13 repelling beads joined by 21 springs

Classical beads a to m move in three dimensions. Each of the springs ab, aj, bc, bh, bm, cd, cf, ck, de, dl, ef, el, fg, fk, gh, gi, gm, ij, jk, jm, kl has the energy r²/2, and each of the 78 pairs of beads adds 1/r, r being their distance. Springs can cross. Enclose the lowest energy E₀.

Bounds are rounded outwards (lower ones down, upper ones up), the best c down, and energies in other dimensions up. Unless stated otherwise, gaps come from the printed bounds.

For any w > 0, 1/r ≥ m(w) − wr²/2 with m = (3/2)w^(1/3), and equality at w = 1/r³. Giving each pair a weight w leaves Σ m(w) plus a quadratic form in the positions, with the matrix Ω = L − L(w), where L is the springs' graph Laplacian and L(w) that of the weights. So Ω ⪰ 0 proves E₀ ≥ Σ m(w).

Equal weights. The degrees are 2, 4, 4, 3, 3, 4, 4, 2, 2, 4, 4, 3, 3, and det(λ − L) = λ(λ⁴ − 12λ³ + 46λ² − 66λ + 26)(λ⁴ − 15λ³ + 79λ² − 171λ + 125)². Its lowest nonzero root, 0.6223, must cover the eigenvalue 13w of L(w), so w = 0.04786 (rounded down) and E₀ ≥ 42.47.

Paths. There are 21, 33, 21, 3 pairs at graph distances D = 1, 2, 3, 4. Try w = c/D³. By Cauchy–Schwarz a pair's r² is at most D times the sum of r² along a shortest path, so it loads each spring there by c/D², shared equally among such paths. The loads, divided by c, are
bc fg jk: 1 + 6/4 + 6/9 + 1/16 = 3.2292
cd ef kl: 1 + 3/4 + 5/9 + 1/16 = 2.3681
ab aj bh gh gi ij: 1 + 3/4 + (5/2)/9 + (1/2)/16 = 2.059
cf ck fk: 1 + 3/4 + 2/9 + (1/2)/16 = 2.0035
bm gm jm: 1 + 3/4 + 2/9 = 1.9722
de dl el: 1 + 1/4 + 1/9 + (1/2)/16 = 1.3924
Loads up to 1 keep Ω ⪰ 0, so c ≈ 0.3097. The unrounded c gives m ≈ 1.0148, 0.5074, 0.3383, 0.2537 and E₀ ≥ 45.92. Testing Ω directly allows c = 0.4429, for 51.73.

Free weights. E is convex in the Gram matrix of the beads, so its minimum in 12 dimensions is easy to find, and its unrounded distances give the best w, here rounded down.
pairs | D | r | w | m | r in 3D
ab aj bh gh gi ij | 1 | 1.358 | 0.399 | 1.1043 | 1.36
bc fg jk | 1 | 1.703 | 0.202 | 0.8801 | 1.70
bm gm jm | 1 | 1.231 | 0.535 | 1.2177 | 1.22
cd ef kl | 1 | 1.447 | 0.33 | 1.0366 | 1.45
cf ck fk | 1 | 1.198 | 0.582 | 1.2524 | 1.20
de dl el | 1 | 1.091 | 0.77 | 1.3748 | 1.09
ac ak ch fh fi ik | 2 | 2.466 | 0.0667 | 0.6083 | 2.44
ah ai hi | 2 | 2.472 | 0.0662 | 0.6068 | 2.55
am hm im | 2 | 1.557 | 0.264 | 0.9623 | 1.50
bd eg jl | 2 | 3.142 | 0.0322 | 0.4772 | 3.14
bf bk cg cj fj gk | 2 | 2.230 | 0.0901 | 0.6725 | 2.23
bg bj gj | 2 | 1.733 | 0.192 | 0.8653 | 1.75
ce cl df dk ek fl | 2 | 1.844 | 0.159 | 0.8126 | 1.84
cm fm km | 2 | 2.389 | 0.0733 | 0.6278 | 2.46
ad al dh eh ei il | 3 | 3.784 | 0.0184 | 0.3960 | 3.75
af ci hk | 3 | 3.007 | 0.0367 | 0.4985 | 3.00
ag bi hj | 3 | 2.476 | 0.0659 | 0.6059 | 2.51
be bl dg dj ej gl | 3 | 3.430 | 0.0247 | 0.4368 | 3.43
dm em lm | 3 | 3.769 | 0.0186 | 0.3974 | 3.85
ae di hl | 4 | 4.125 | 0.0142 | 0.3632 | 4.10
Ω has the diagonal 0.519, 1.753, 1.562, 0.661, 0.661, 1.562, 1.753, 0.519, 0.519, 1.753, 1.562, 0.661, 0.327, and exact elimination finds only the positive pivots 0.519, 1.06, 1.06, 0.277, 0.573, 0.718, 0.877, 0.004, 0.005, 0.101, 0.04, 0.002. So E₀ ≥ 57.681. Weights of 14 digits (<0.01 s) give 57.705, and with the best of 150 descents in 3D,
57.705 ≤ E₀ ≤ 57.717.

Relative to the upper bound, the gap is 26% with equal weights, 20% with paths, 10% with the best c and 0.021% with free weights. The relaxed optimum spans 4 dimensions (numerically), with Σx² = 26.6, 5.87, 5.87, 0.283 along its principal axes. The trial has Σx² = 26.5, 6.09, 6.09. Of the gap, from unrounded values, 6.3% is the quadratic form Ω, and the tangents lose 93.7%, led by the rows of am (41.0%), ah (15.8%) and cm (13.1%). The best energies found in 1D (78.332) and in 2D (60.654) obey the same bound.